Certifying the spin gap of a C₈H₆ hydrocarbon with one square and one pentagon in the Hubbard model

The molecule is C₈H₆, with the SMILES C=C1C=CC2=CC=C12. Its eight carbons, numbered in that order, have one π orbital each, and the nine bonds are 1–2–…–8, 2–8 and 5–8. The Hamiltonian is H = −t Σ hᵢⱼ + U Σ nᵢ↑nᵢ↓, where hᵢⱼ = Σσ (c†ᵢσ cⱼσ + h.c.) hops along a bond. Here t = 1 and U = 1, so energies are in units of t.

For eight π electrons in this finite lattice model, E(S) is the lowest energy with total spin S. Which spin lies lowest, and by how much?

Bounds are rounded outwards (lower ones down, upper ones up). Gaps and ratios come from the rounded numbers.

The Hückel levels are −2.42755, −1.42994, −1, 0 (twice), 0.76818, 1.80918 and 2.28014, so eight free electrons leave an open shell, with two in the two orbitals at 0. That level is spanned by |1⟩ − |3⟩ + |5⟩ − |7⟩ and |1⟩ + |6⟩ − |8⟩. The odd ring on atoms 2, 3, 4, 5 and 8 puts the graph outside Lieb's theorem. The table has the first four of the five possible spins.

S | multiplets | free electrons | E(S) ≤ (numerical eigenvector)
0 | 1,764 | −9.71 | −7.955
1 | 2,352 | −9.71 | −8.012
2 | 720 | −7.95 | −6.570
3 | 63 | −4.71 | −3.915

The trial states suggest Δ = E(0) − E(1) ≈ 0.057, but a positive lower bound on Δ needs a lower bound on E(0) above −8.012. We minimize ⟨H⟩ over moments for which ⟨A†B⟩ is a positive semidefinite matrix, and verify the dual solution in interval arithmetic. The sector enters as ⟨A†Z⟩ = 0 for Z = Σnᵢ − 8 and the total Sᶻ − S and S⁺, which annihilate a multiplet's top state. Rung 0 draws A and B from 1, cᵢσ, nᵢ, nᵢ↑nᵢ↓, cᵢ↑cᵢ↓ and the spins Sᵢ, and each later rung adds a family, all together with adjoints, spin-rotated images and i ↔ j.

rung | added | moments | seconds | E(0) ≥ | E(1) ≥ | Δ ≥ | Δ ≤
0 | – | 212 and 388 | 0.3 | −9.705 | −9.702 | −1.693 | 1.747
1 | nᵢ↓cᵢ↑ on the 8 atoms | 296 and 556 | 0.4 | −8.347 | −8.120 | −0.335 | 0.165
2 | Sᶻᵢcⱼ↑ + S⁻ᵢcⱼ↓ on the 9 bonds | 643 and 1289 | 2.8 | −8.146 | −8.066 | −0.134 | 0.111
3 | Sᶻᵢcₖ↑ + S⁻ᵢcₖ↓ on the 11 pairs i, k two bonds apart | 1324 and 2870 | 19 | −8.089 | −8.046 | −0.077 | 0.091
4 | nᵢcⱼ↑ on the 9 bonds | 2045 and 4384 | 65 | −8.085 | −8.040 | −0.073 | 0.085

No rung proves Δ > 0: the last leaves 0.130 between the bounds on E(0), which is 2.3 times the expected gap. Here the sectors are small enough for verified Cholesky factorizations of H − E. With the numerical eigenvectors they give −7.9560 ≤ E(0) ≤ −7.9559 and −8.0125 ≤ E(1) ≤ −8.0124, so 0.0564 ≤ Δ ≤ 0.0566. They also give E(S) ≥ −6.5705 for every remaining spin, so the ground state is a triplet. The differences of each rung's two lower bounds, −0.227, −0.080, −0.043 and −0.045 from rung 1 on, are only estimates, and rungs 1, 2, 3 and 4 have the sign opposite to the trial states'.

Fixing Sᶻ = 0 alone could never prove this order, since the triplet has such a component too. At rung 2 the bound with no condition on the spin is −8.148, against −8.146 for S = 0.

Some uncertified moments at rung 4, beside the trial states', are:

moment | S = 0, optimum | S = 0, trial | S = 1, optimum | S = 1, trial
⟨Sᶻ₁⟩ | 0.000 | 0.000 | 0.257 | 0.259
⟨Sᶻ₂⟩ | 0.000 | 0.000 | −0.030 | −0.035
⟨Sᶻ₃⟩ | 0.000 | 0.000 | 0.155 | 0.158
⟨Sᶻ₄⟩ | 0.000 | 0.000 | −0.026 | −0.033
⟨Sᶻ₅⟩ | 0.000 | 0.000 | 0.142 | 0.145
⟨Sᶻ₆⟩ | 0.000 | 0.000 | 0.183 | 0.184
⟨Sᶻ₇⟩ | 0.000 | 0.000 | 0.129 | 0.129
⟨Sᶻ₈⟩ | 0.000 | 0.000 | 0.191 | 0.194
⟨h₁₂⟩ | 1.363 | 1.508 | 1.317 | 1.328
⟨h₂₃⟩ | 0.921 | 0.818 | 0.958 | 0.952
⟨h₂₈⟩ | 0.962 | 0.903 | 0.974 | 0.973
⟨h₃₄⟩ | 1.371 | 1.452 | 1.327 | 1.335
⟨h₄₅⟩ | 1.171 | 1.097 | 1.212 | 1.219
⟨h₅₆⟩ | 0.913 | 0.926 | 0.868 | 0.860
⟨h₅₈⟩ | 0.739 | 0.732 | 0.734 | 0.731
⟨h₆₇⟩ | 1.122 | 1.099 | 1.218 | 1.233
electrons per orbital at −1.42994 | 1.982 | 1.975 | 1.981 | 1.984
electrons per orbital at −1.00000 | 1.975 | 1.970 | 1.969 | 1.978
electrons per orbital at 0.00000 | 0.997 | 0.994 | 0.999 | 1.000
electrons per orbital at 0.76818 | 0.035 | 0.050 | 0.038 | 0.026

For other values of U the first rungs give these lower bounds on Δ.

U | E(1) ≤ | E(0) ≤ | difference | rung 1 | rung 2
2 | −6.576 | −6.555 | 0.021 | −0.659 | −0.275
4 | −4.513 | −4.630 | −0.117 | −1.088 | −0.476
8 | −2.572 | −2.753 | −0.181 | −1.141 | −0.462
16 | −1.345 | −1.465 | −0.120 | −0.773 | −0.270